Density-matrix conditions for a seven-site cluster with 14 bonds in the Hubbard model

The seven sites have one orbital each, and the 14 bonds are 1–2–…–7, 1–6, 1–7, 2–4, 2–6, 2–7, 3–7, 4–6 and 5–7. The Hamiltonian is H = −t Σ hᵢⱼ + U Σ nᵢ↑nᵢ↓, where hᵢⱼ = Σσ (c†ᵢσ cⱼσ + h.c.) hops along a bond. Here t = 1 and U = 6, so energies are in units of t.

We bound E₀, the lowest energy of this finite lattice model with seven electrons and any spin, by minimizing ⟨H⟩ under conditions that every two-electron density matrix obeys. The dual solutions are verified in interval arithmetic.

Bounds are rounded outwards (lower ones down, upper ones up, after a tiny safety margin that can shift even round values). Gaps, gains and their percentages come from the printed numbers.

The one-electron levels are −4.159, −0.735, −0.618, 0.201, 1.451, 1.618 and 2.241, so seven free electrons leave an open shell, with one in the orbital at 0.201. The best determinant found gives E₀ ≤ −3.038 and a Lanczos vector of spin 1/2 over 1225 determinants gives E₀ ≤ −3.846, a correlation energy of 0.808.

Averaged over spin rotations and the symmetry (2↔6, 3↔5), the one- and two-electron density matrices have 365 distinct entries, which fix ⟨H⟩ and are tied by ⟨Σnᵢ⟩ = 7 and ⟨c†c(Σnᵢ − 7)⟩ = 0. Condition D asks for ⟨A†A⟩ ≥ 0 for every combination A of products cc, which gives blocks of 28 singlet and 21 triplet pairs. Alone, it lets all 21 electron pairs take the ground state of two electrons with the one-body terms divided by 6. That energy is at least −1.1859 for a singlet and −0.8156 for a triplet, so E₀ ≥ 21×(−1.1859) = −24.9039. This puts 6.27 electrons in one orbital.

Q does the same for c†c†, and G for c†c less a constant, with 49 charge and 49 spin operators. T1 and T2 ask for ⟨A†A + AA†⟩ ≥ 0 with A made of ccc or of c†cc, in which three-electron terms cancel; T2 has 343 spin-½ and 147 spin-3/2 operators. Symmetry splits the blocks further.

conditions | largest block | seconds | E₀ ≥ | gap/correlation energy
DQ | 18 | 0.1 | −6.169 | 288%
DG | 29 | 0.2 | −4.964 | 138%
DQG | 29 | 0.2 | −4.838 | 123%
DQG + T1 | 60 | 0.4 | −4.375 | 65%
DQG + T2 terms within a bond | 50 | 0.4 | −4.751 | 112%
DQG + T2 terms on any two sites | 77 | 0.5 | −4.505 | 82%
DQG + T1 + T2 | 185 | 4.8 | −4.169 | 40%
DQG at Sᶻ = ½, without the spin average | 57 | 1.9 | −4.651 | 100%

The optima found violate the missing conditions by these lowest eigenvalues, for A with a unit vector of coefficients over distinct products of spin orbitals.

optimum | Q (singlet, triplet) | G (charge, spin) | T1 (spin ½, 3/2) | T2 (spin ½, 3/2)
D | −2.2, −2.2 | −2.2, −16 | −2.3, −2.3 | −16, −16
DQ | imposed | −0.42, −0.48 | −0.18, −0.12 | −0.57, −0.55
DG | −0.065, −0.0049 | imposed | −0.13, −0.042 | −0.17, −0.096
DQG | imposed | imposed | −0.12, −0.041 | −0.16, −0.10
DQG + T1 | imposed | imposed | imposed | −0.029, −0.030

A most violated T2 operator at the DQG optimum has 0.4%, 57.5% and 42.1% of its weight on one, two and three sites. Of the 0.669 that T1 and T2 gain together, T1 alone brings 69% and T2 within bonds 13%. Taking one block out of DQG lowers its unrounded bound by 0.290 for G's spin block, 0.149 for D's singlets, 0.126 for Q's singlets and 0.058 for G's charge block, and by under 0.001 for D's triplets or Q's triplets. Some of the uncertified optimal moments compare with the symmetry-averaged trial state's as follows.

moment | DQ | DQG | all five | trial state
⟨n₁⟩ | 1.004 | 1.007 | 0.992 | 0.982
⟨n₂⟩ | 0.984 | 0.979 | 0.992 | 0.998
⟨n₃⟩ | 1.016 | 1.017 | 1.011 | 1.004
⟨n₄⟩ | 1.011 | 1.005 | 1.001 | 0.997
⟨n₇⟩ | 0.986 | 0.995 | 1.002 | 1.017
⟨n₁↑n₁↓⟩ | 0.057 | 0.076 | 0.074 | 0.074
⟨n₂↑n₂↓⟩ | 0.049 | 0.066 | 0.082 | 0.089
⟨n₃↑n₃↓⟩ | 0.063 | 0.077 | 0.083 | 0.088
⟨n₄↑n₄↓⟩ | 0.063 | 0.075 | 0.082 | 0.084
⟨n₇↑n₇↓⟩ | 0.042 | 0.056 | 0.073 | 0.076
⟨h₁₂⟩ | 0.672 | 0.674 | 0.691 | 0.774
⟨h₁₇⟩ | 0.791 | 0.596 | 0.548 | 0.433
⟨h₂₃⟩ | 0.956 | 0.764 | 0.722 | 0.768
⟨h₂₄⟩ | 0.525 | 0.507 | 0.431 | 0.309
⟨h₂₆⟩ | 0.220 | 0.327 | 0.303 | 0.256
⟨S₁·S₂⟩ | −0.273 | −0.167 | −0.226 | −0.290
⟨S₁·S₇⟩ | −0.449 | −0.148 | −0.181 | −0.127
⟨S₂·S₃⟩ | −0.602 | −0.236 | −0.241 | −0.279
⟨S₂·S₄⟩ | −0.164 | −0.075 | −0.036 | 0.077
natural occupation 3 | 1.759 | 1.579 | 1.532 | 1.563
natural occupation 4 | 0.953 | 1.051 | 1.055 | 1.009
natural occupation 5 | 0.241 | 0.338 | 0.404 | 0.405

As U varies, the first three rungs give these lower bounds.

U | best determinant | trial spin | E₀ ≤ | DQ | DG | DQG | last gap/correlation energy
−4 | −18.351 | 1/2 | −19.168 | −84.001 | −20.402 | −20.325 | 142%
1 | −9.094 | 1/2 | −9.172 | −9.414 | −9.247 | −9.232 | 77%
2 | −7.399 | 1/2 | −7.716 | −8.426 | −7.979 | −7.936 | 69%
4 | −4.461 | 1/2 | −5.386 | −7.078 | −6.155 | −6.057 | 73%
8 | −2.365 | 1/2 | −2.940 | −5.498 | −4.144 | −4.015 | 187%
16 | −1.232 | 1/2 | −1.579 | −3.908 | −2.471 | −2.376 | 230%